Building the Kantorovich potential of three electrons on 8 sites of a kagome lattice

A finite lattice model has three electrons, at most one per site. Along two unit vectors at 60°, the sites are A (0,0), B (2,0), C (3,0), D (4,0), E (1,1), F (3,1), G (0,2), H (1,2):

  A   B C D
     E   F
    G H

The Coulomb pair energy 60/r is rounded to w = 60, 35, 30, 23, 20, 17, 17, 15 at squared distances r² = 1, 3, 4, 7, 9, 12, 13, 16. The mean occupations are ρ = A 0.55, B 0.3, C 0.4, D 0.2, E 0.4, F 0.1, G 0.55, H 0.5. A plan is a mixture of configurations (lists of occupied sites) with these means, and V is the least mean repulsion of any plan. No quantum state with these occupations has less.

The pair energies are
   B  C  D  E  F  G  H
A 30 20 15 35 17 30 23
B    60 30 60 35 30 35
C       60 35 60 23 30
D          23 60 17 23
E             30 60 60
F                23 35
G                   60

Given any potential u on the sites, call a configuration's repulsion minus its sum of u its net energy. If c is the lowest of the 56 net energies, averaging gives V ≥ c + Σ u_i ρ_i. Start from the Hartree potential Σ_{j≠i} w_ij ρ_j, rounded: u = A 64, B 108, C 89, D 77, E 122, F 98, G 94, H 100. The lowest is BFG, with c = 88 − 108 − 98 − 94 = −212, so V ≥ −212 + 278.9 = 66.9.

If every lowest configuration has at most k electrons in a set S, but ρ(S) > k, raising u on S by δ gains δ(ρ(S) − k), until a fuller configuration ties. Each step scans many sets for an S with a large gain. It lists the configurations that are lowest, then one that ties with them soonest and its present net energy.
1. S = ABCEGH has ρ = 2.7 but gets 2 from BFG. CEG has 3 there, at 118 − 89 − 122 − 94 = −187, so δ = 25. Now u = (89, 133, 114, 77, 147, 98, 119, 125), c = −262, V ≥ 84.4.
2. S = ADEGH has ρ = 2.2 but gets at most 2 from BFG, CEG. AEH has 3 there, at 118 − 89 − 147 − 125 = −243, so δ = 19. Now u = (108, 133, 114, 96, 166, 98, 138, 144), c = −300, V ≥ 88.2.
3. S = ACDFGH has ρ = 2.3 but gets 2 from AEH, CEG, DEG, DEH. ACH has 3 there, at 73 − 108 − 114 − 144 = −293, so δ = 7. Now u = (115, 133, 121, 103, 166, 105, 145, 151), c = −314, V ≥ 90.3.
4. S = FGH has ρ = 1.15 but gets 1 from ACH, AEH, CEG, DEG, DEH. BGH has 2 there, at 125 − 133 − 145 − 151 = −304, so δ = 10. Now u = (115, 133, 121, 103, 166, 115, 155, 161), c = −324, V ≥ 91.8.
5. S = AG has ρ = 1.1 but gets at most 1 from ACH, AEH, BGH, CEG, CGH, DEG, DEH. ACG has 2 there, at 73 − 115 − 121 − 155 = −318, so δ = 6. Now u = (121, 133, 121, 103, 166, 115, 161, 161), c = −330, V ≥ 92.4.
6. S = ABDF has ρ = 1.15 but gets at most 1 from ACG, ACH, AEH, AGH, BGH, CEG, CGH, DEG. ABH has 2 there, at 88 − 121 − 133 − 161 = −327, so δ = 3. Now u = (124, 136, 121, 106, 166, 118, 161, 161), c = −333, V ≥ 92.85.
7. S = BCE has ρ = 1.1 but gets at most 1 from ABH, ACG, ACH, AEH, AFG, AGH, BGH, DEG. CEG has 2 there, at 118 − 121 − 166 − 161 = −330, so δ = 3. Now u = (124, 139, 124, 106, 169, 118, 161, 161), c = −336, V ≥ 93.15.
8. S = F has ρ = 0.1 but gets none from ABH, ACG, ACH, AEH, BGH, CEG, DEG. EFG has 1 there, at 113 − 169 − 118 − 161 = −335, so δ = 1. Now u = (124, 139, 124, 106, 169, 119, 161, 161), c = −336, V ≥ 93.25.

The lowest configurations can now be mixed into ρ, and such a plan attains the bound:
probability | configuration | repulsion | sum of u
0.25 | ABH | 30 + 23 + 35 = 88 | 424
0.2 | ACH | 20 + 23 + 30 = 73 | 409
0.2 | DEG | 23 + 17 + 60 = 100 | 436
0.1 | ACG | 20 + 30 + 23 = 73 | 409
0.1 | CEG | 35 + 23 + 60 = 118 | 454
0.1 | EFG | 30 + 60 + 23 = 113 | 449
0.05 | BGH | 30 + 35 + 60 = 125 | 461
Hence V = 0.25·88 + 0.2·73 + 0.2·100 + 0.1·73 + 0.1·118 + 0.1·113 + 0.05·125 = 93.25, which is 46.22 below the mean field, Σ_{i<j} w_ij ρ_i ρ_j = 139.47. Relative to that 46.22, the gap was 57% initially, 11% after step 2, 3.1% after step 4, 0.87% after step 6 and 0.22% after step 7.

A state with this density exceeds V by its mean net energy above c. The next configurations are ABG (2 above), AFG (2 above), AGH (3 above), CGH (3 above), BFG (5 above) and ADH (6 above), which ties with two others. So any state with this density, quantum or classical, whose repulsion is at most 93.45 has at least 90% of its probability on the eight lowest ones.